A ladder of bounds on the lowest ¹A₁′, ³A₂″ and ³E′ levels of H₆⁴⁺ (centred trigonal bipyramid, R = 2 bohr)

Two electrons move in the continuum around fixed nuclei: H(2) and H(3) are the poles of a trigonal bipyramid and H(4), H(5) and H(6) its equator, all at a distance R from H(1) at its centre, where R = 2. In atomic units Ĥ = h₁ + h₂ + 1/r₁₂, with h = −∇²/2 − 1/r_H(1) − 1/r_H(2) − 1/r_H(3) − 1/r_H(4) − 1/r_H(5) − 1/r_H(6). Energies omit the nuclear repulsion, 5·1/2 + 6·1/2.8284 + 3·1/3.4641 + 1/4 ≈ 5.737. The point group is D3h, with H(1) at (0, 0, 0), H(2) at (0, 0, 2.00) and H(4) at (2.00, 0, 0) and the others placed by symmetry. In each of the sectors ¹A₁′ (totally symmetric), ³A₂″ (transforming like z) and ³E′ (transforming like x), the levels are E₀ ≤ E₁ ≤ …, with each multiplet counted once. Enclose E₀.

Bounds are rounded outwards (lower ones and ρ down, upper ones up). Percentage gaps come from the printed numbers.

The simplest bound unites the centres. With the hydrogen-like g_A = −∇²/2 − 6/r_A, h = (1/6)g_H(1) + (1/6)g_H(2) + (1/6)g_H(3) + (1/6)g_H(4) + (1/6)g_H(5) + (1/6)g_H(6), so dropping the repulsion and filling each g's shells gives at least −36 for singlets (1s²) and −22.5 for triplets (1s 2s). The states of h below −0.86 are counted by the eigenvalues above 1 of its Birman–Schwinger kernel. Expanding that in 1224 Sturmians, with a bound on the rest, shows that eigenvalue number 27 is at most 0.962, so there are only 26: 6×a₁′ + 3×a₂″ + 5×e′ + 3×e″ + a₂′. Gaussian orbitals |i⟩ approximate those, and a₂″ + e′ + e″ more allow for correlation. Bounds on their residuals prove h ≥ Σ eᵢ|i⟩⟨i| − 0.86(1 − P), where P projects on all 31. These are the main ones used below, with their radius about the centre of charge, their mean inverse distance from each kind of centre (which shows where they sit) and their e:

orbital | √⟨r²⟩ | ⟨1/r_H(1)⟩ | ⟨1/r_H(2)⟩ | ⟨1/r_H(4)⟩ | e
1a₁′ | 1.39 | 1.12 | 0.51 | 0.50 | −2.9667
1a₂″ | 2.07 | 0.57 | 0.72 | 0.39 | −2.2949
1e′ | 2.09 | 0.57 | 0.39 | 0.59 | −2.2320
2a₁′ | 2.37 | 0.53 | 0.73 | 0.40 | −1.9197
3a₁′ | 2.4 | 0.77 | 0.37 | 0.53 | −1.8495
2e′ | 2.6 | 0.46 | 0.35 | 0.45 | −1.5555
2a₂″ | 3.5 | 0.42 | 0.40 | 0.30 | −1.2510
3e′ | 3.7 | 0.38 | 0.29 | 0.33 | −1.2173
3a₂″ | 3.2 | 0.36 | 0.45 | 0.34 | −1.1969

¹A₁′ has 6·7/2 (a₁′⊗a₁′) + 4·5/2 (a₂″⊗a₂″) + 6·7/2 (e′⊗e′) + 4·5/2 (e″⊗e″) + 1·2/2 (a₂′⊗a₂′) = 63 configurations. ³A₂″ has 6·4 (a₁′⊗a₂″) + 6·4 (e′⊗e″) = 48 configurations. ³E′ has 6·6 (a₁′⊗e′) + 4·4 (a₂″⊗e″) + 6·5/2 (e′⊗e′) + 6·1 (e′⊗a₂′) + 4·3/2 (e″⊗e″) = 79 configurations. Without repulsion a configuration has its bare energy, the sum of its e. A state with an electron outside P is only known to lie above −2.9667 − 0.86 = −3.8267, a ceiling on every bound from these orbitals. Bazley's projection restores part of the repulsion: by Cauchy–Schwarz, 1/r₁₂ is at least the operator that is (Q r₁₂ Q)⁻¹ on a set Q of configurations and 0 elsewhere, so that replacement lowers every level.

Alone in Q, a configuration is lifted by 1/⟨r₁₂⟩, which is less than its true ⟨1/r₁₂⟩, while the others stay at their bare energies. The lowest few are:

sector | configuration | bare | ⟨r₁₂⟩ | bare + 1/⟨r₁₂⟩ | ⟨1/r₁₂⟩
¹A₁′ | (1a₁′)² | −2.9667 − 2.9667 = −5.9334 | 1.795 | −5.38 | 0.731
¹A₁′ | 1a₁′ 2a₁′ | −2.9667 − 1.9197 = −4.8864 | 2.526 | −4.49 | 0.521
¹A₁′ | 1a₁′ 3a₁′ | −2.9667 − 1.8495 = −4.8162 | 2.480 | −4.41 | 0.612
¹A₁′ | (1a₂″)² | −2.2949 − 2.2949 = −4.5898 | 2.625 | −4.21 | 0.552
³A₂″ | 1a₁′ 1a₂″ | −2.9667 − 2.2949 = −5.2616 | 2.614 | −4.88 | 0.437
³A₂″ | 1a₁′ 2a₂″ | −2.9667 − 1.2510 = −4.2177 | 3.498 | −3.93 | 0.350
³A₂″ | 1a₂″ 2a₁′ | −2.2949 − 1.9197 = −4.2146 | 3.604 | −3.94 | 0.327
³A₂″ | 1a₁′ 3a₂″ | −2.9667 − 1.1969 = −4.1636 | 3.294 | −3.86 | 0.351
³E′ | 1a₁′ 1e′ | −2.9667 − 2.2320 = −5.1987 | 2.591 | −4.81 | 0.440
³E′ | 1a₁′ 2e′ | −2.9667 − 1.5555 = −4.5222 | 2.779 | −4.16 | 0.414
³E′ | 1a₁′ 3e′ | −2.9667 − 1.2173 = −4.1840 | 3.707 | −3.91 | 0.325
³E′ | 1e′ 2a₁′ | −2.2320 − 1.9197 = −4.1517 | 3.050 | −3.82 | 0.368

With Q made of all configurations of the lowest orbitals (40 s in all), each sector's first two levels are bounded as follows:

orbitals | size of Q in ¹A₁′ | E₀ ≥ | E₁ ≥ | size of Q in ³A₂″ | E₀ ≥ | E₁ ≥ | size of Q in ³E′ | E₀ ≥ | E₁ ≥
1 | 1 | −5.3764 | −4.8864 | 0 | −5.2616 | −4.2177 | 0 | −5.1987 | −4.5222
2 | 2 | −5.3696 | −4.8864 | 1 | −4.8792 | −4.2177 | 0 | −5.1987 | −4.5222
4 | 3 | −5.3583 | −4.8864 | 1 | −4.8792 | −4.2177 | 1 | −4.8128 | −4.5222
5 | 5 | −5.3542 | −4.8162 | 2 | −4.8709 | −4.2177 | 2 | −4.8127 | −4.5222
8 | 10 | −5.3312 | −4.4918 | 3 | −4.8656 | −4.2177 | 7 | −4.7989 | −4.1840
13 | 16 | −5.3263 | −4.4908 | 9 | −4.8560 | −4.1636 | 14 | −4.7907 | −4.1579
18 | 32 | −5.3240 | −4.4857 | 19 | −4.8551 | −3.9275 | 29 | −4.7900 | −4.1552
26 | 49 | −5.3228 | −4.4824 | 33 | −4.8545 | −3.9252 | 57 | −4.7890 | −4.1465
27 | 53 | −5.3213 | −4.4812 | 39 | −4.8527 | −3.9209 | 60 | −4.7889 | −4.1464
31 | 63 | −5.3181 | −4.4811 | 48 | −4.8519 | −3.9197 | 79 | −4.7872 | −4.1432

For a normalized ψ of K symmetrized correlated Gaussians, λ = ⟨Ĥ⟩ is an upper bound and r = (Ĥ − λ)ψ is the residual. If λ < ρ ≤ E₁, then (Ĥ − E₀)(Ĥ − ρ) ≥ 0, which gives Temple's E₀ ≥ λ − ‖r‖²/(ρ − λ). Even with half its kinetic energy, h is certified to stay above −3.7. So with T the electrons' kinetic energy and any s > 0, Ĥ + c ≥ (T + s)/2 for c = 7.4 + s/2. Dividing the product by Ĥ + c discounts the residual's short wavelengths, and gives the weighted bound E₀ ≥ λ − μ(ρ + c)/(ρ − λ) for a certified μ ≥ 2⟨r|(T + s)⁻¹|r⟩. Both norms are rounded up far enough to cover the rounding of λ.

¹A₁′ has ρ = −4.482, s = 1 and c = 7.9:

K | λ | ‖r‖² | μ | Temple's bound | weighted bound | seconds
1 | −5.143 | 0.981 | 0.241 | −6.63 | −6.390 | 0.2
2 | −5.211 | 0.892 | 0.142 | −6.44 | −5.877 | 0.4
4 | −5.260 | 0.802 | 0.0688 | −6.30 | −5.563 | 0.8
8 | −5.2821 | 0.512 | 0.0185 | −5.923 | −5.3612 | 1.8
16 | −5.2882 | 0.290 | 0.00542 | −5.648 | −5.3112 | 4.9
32 | −5.29014 | 0.148 | 0.00107 | −5.474 | −5.29467 | 13
64 | −5.290504 | 0.0681 | 0.000127 | −5.3748 | −5.291041 | 45

In the last row ρ − λ = 0.808504, so the weighted bound subtracts 0.000127·3.418/0.808504 ≤ 0.000537.

³A₂″ has ρ = −3.92, s = 1 and c = 7.9:

K | λ | ‖r‖² | μ | Temple's bound | weighted bound | seconds
1 | −4.708 | 0.889 | 0.215 | −5.84 | −5.794 | 0.2
2 | −4.769 | 0.809 | 0.126 | −5.722 | −5.360 | 0.3
4 | −4.817 | 0.640 | 0.0509 | −5.531 | −5.043 | 0.5
8 | −4.8353 | 0.486 | 0.0165 | −5.367 | −4.9071 | 1.4
16 | −4.8411 | 0.229 | 0.00390 | −5.090 | −4.8580 | 3.9
32 | −4.84252 | 0.130 | 0.000679 | −4.984 | −4.84545 | 14
64 | −4.842749 | 0.0467 | 9.12×10⁻⁵ | −4.8934 | −4.843143 | 48

In the last row ρ − λ = 0.922749, so the weighted bound subtracts 9.12×10⁻⁵·3.98/0.922749 ≤ 0.000394.

³E′ has ρ = −4.144, s = 1 and c = 7.9:

K | λ | ‖r‖² | μ | Temple's bound | weighted bound | seconds
1 | −4.641 | 0.880 | 0.214 | −6.42 | −6.259 | 0.2
2 | −4.704 | 0.805 | 0.125 | −6.15 | −5.543 | 0.3
4 | −4.749 | 0.612 | 0.0516 | −5.77 | −5.070 | 0.7
8 | −4.765 | 0.415 | 0.0209 | −5.434 | −4.892 | 1.7
16 | −4.7744 | 0.298 | 0.00545 | −5.248 | −4.8069 | 4.7
32 | −4.77631 | 0.141 | 0.000995 | −5.000 | −4.78223 | 14
64 | −4.776653 | 0.0594 | 0.000146 | −4.8706 | −4.777520 | 51

In the last row ρ − λ = 0.632653, so the weighted bound subtracts 0.000146·3.756/0.632653 ≤ 0.000867.

Here are the lower bounds together. In brackets is each one's gap to the best upper bound, relative to the ionization energy (the ion's ground energy, from a separate trial function, less this level's upper bound: −2.965 + 5.290 = 2.325 for ¹A₁′, −2.965 + 4.842 = 1.877 for ³A₂″, −2.965 + 4.776 = 1.811 for ³E′).

method | ¹A₁′ | ³A₂″ | ³E′
united centres | −36 (1321%) | −22.5 (941%) | −22.5 (979%)
bare | −5.9334 (28%) | −5.2616 (22%) | −5.1987 (23%)
Bazley, one configuration | −5.3764 (3.7%) | −4.8792 (1.9%) | −4.8128 (2.0%)
Bazley, 31 orbitals | −5.3181 (1.2%) | −4.8519 (0.49%) | −4.7872 (0.58%)
Temple | −5.3748 (3.6%) | −4.8934 (2.7%) | −4.8706 (5.2%)
weighted | −5.291041 (0.023%) | −4.843143 (0.021%) | −4.777520 (0.048%)
E₀ ∈ | [−5.291041, −5.290504] | [−4.843143, −4.842749] | [−4.777520, −4.776653]

³A₂″ − ¹A₁′ is in [0.447361, 0.448292], and the first row whose bound on ³A₂″ proves that order is "bare". ³E′ − ¹A₁′ is in [0.512984, 0.514388], and the first row whose bound on ³E′ proves that order is "bare". Adding at least 5.737 for the centres puts ¹A₁′ above 0.445, at least 1.445 above separated ground-state H + H + H⁺ + H⁺ + H⁺ + H⁺ (−1/2 − 1/2 = −1). Adding at least 5.737 for the centres puts ³A₂″ above 0.893, at least 1.893 above separated ground-state H + H + H⁺ + H⁺ + H⁺ + H⁺. The lowest triplet is ³A₂″, as the same methods give ³E′ ≥ −4.777520, ³A₁′ ≥ −4.4843, ³E″ ≥ −4.1490 and at least −4.1157 in every other sector. The last trial functions have these means, which are not bounds (Σ runs over the electrons, and equivalent centres are averaged):

state | kinetic energy | r₁₂ | 1/r₁₂ | Σ1/r_H(1) | Σ1/r_H(2) | Σ1/r_H(4)
¹A₁′ | 1.140 | 2.20 | 0.564 | 1.935 | 1.025 | 1.004
³A₂″ | 1.433 | 2.84 | 0.398 | 1.581 | 1.236 | 0.873
³E′ | 1.445 | 2.80 | 0.402 | 1.581 | 0.882 | 1.093